An electron in a nanocrystal of cubic symmetry with 18 facets

In nm, the crystal is cut out by x ≤ 5 and x + y ≤ 7, with their images under every permutation and sign change of x, y and z. Bound the lowest eigenvalue λ of the continuum −∇² with hard walls, and the confinement energy 38.1λ/m meV for an effective mass of m = 0.13 electron masses.

Bounds are rounded outwards (lower ones down, upper ones up). Gaps, percentages and energies in meV come from the printed bounds.

facet | copies | corners | area | distance from (0, 0, 0) | copies×area/distance
x = 5 | 6 | (5, −2, −2), (5, 2, −2), (5, 2, 2), (5, −2, 2) | 16 | 5 | 96/5
x + y = 7 | 12 | (5, 2, −2), (7/2, 7/2, −7/2), (2, 5, −2), (2, 5, 2), (7/2, 7/2, 7/2), (5, 2, 2) | 33√2/2 | 7√2/2 | 396/7

The volume is 160 + 462 = 622, and a ball of that volume has a lower level (Faber–Krahn), so λ ≥ 0.3519. A trial state that is constant on scaled copies of the surface gives λ ≤ π²Σ(area/distance)/(3×volume) ≈ π²×75.771/(3×622.00), at most 0.4008.

The section at height z or −z has the area S = 82 for 0 ≤ z ≤ 2, 98 − 4z² for 2 ≤ z ≤ 7/2 and 196 − 56z + 4z² for 7/2 ≤ z ≤ 5. By Faber–Krahn in the plane it costs at least V = (2.4048255…)²π/S, so the lowest level of −f″ + Vf is a lower bound. With each slab's least V, integrate −f″ + Vf = 0.335f downwards from f(5) = 0:

down to z | largest S | V ≥ | −f′/f
4.75 | 20.25 | 0.897 | 4.05
4.5 | 25.00 | 0.726 | 2.07
4.25 | 30.25 | 0.600 | 1.41
4 | 36.00 | 0.504 | 1.07
3.75 | 42.25 | 0.430 | 0.866
3.5 | 49.00 | 0.370 | 0.719
3.25 | 55.75 | 0.325 | 0.607
3 | 62.00 | 0.293 | 0.518
2.75 | 67.75 | 0.268 | 0.444
2.5 | 73.00 | 0.248 | 0.380
2.25 | 77.75 | 0.233 | 0.323
2 | 82.00 | 0.221 | 0.273
1.75 | 82.00 | 0.221 | 0.229
1.5 | 82.00 | 0.221 | 0.189
1.25 | 82.00 | 0.221 | 0.153
1 | 82.00 | 0.221 | 0.120
0.75 | 82.00 | 0.221 | 0.089
0.5 | 82.00 | 0.221 | 0.059
0.25 | 82.00 | 0.221 | 0.030
0 | 82.00 | 0.221 | 0.0014

With no node and f still growing at the middle, λ ≥ 0.335. Among states even under x → −x, y → −y and z → −z, Liu's Crouzeix–Raviart bound (11326 faces) puts the first two levels above 0.344 and 1.05. Given the second, Lehmann–Goerisch turns each Ritz upper bound into a lower one, here with polynomials on 108 tetrahedra:

degree | functions | lower | upper | gap/upper | time
2 | 148 | 0.3591 | 0.3655 | 1.8% | 20 ms
3 | 492 | 0.36119 | 0.36152 | 0.091% | 50 ms
4 | 1160 | 0.361296 | 0.361371 | 0.021% | 0.1 s
6 | 3900 | 0.361324 | 0.361336 | 0.0033% | 0.8 s

With 0.361324 ≤ λ ≤ 0.361336, the energy is 105.895 to 105.900 meV, of which Faber–Krahn proves 97% and the slices 93%. The lowest level that is odd under x → −x lies in [0.73779, 0.73801], by the same method, so it is 110.32 to 110.40 meV higher.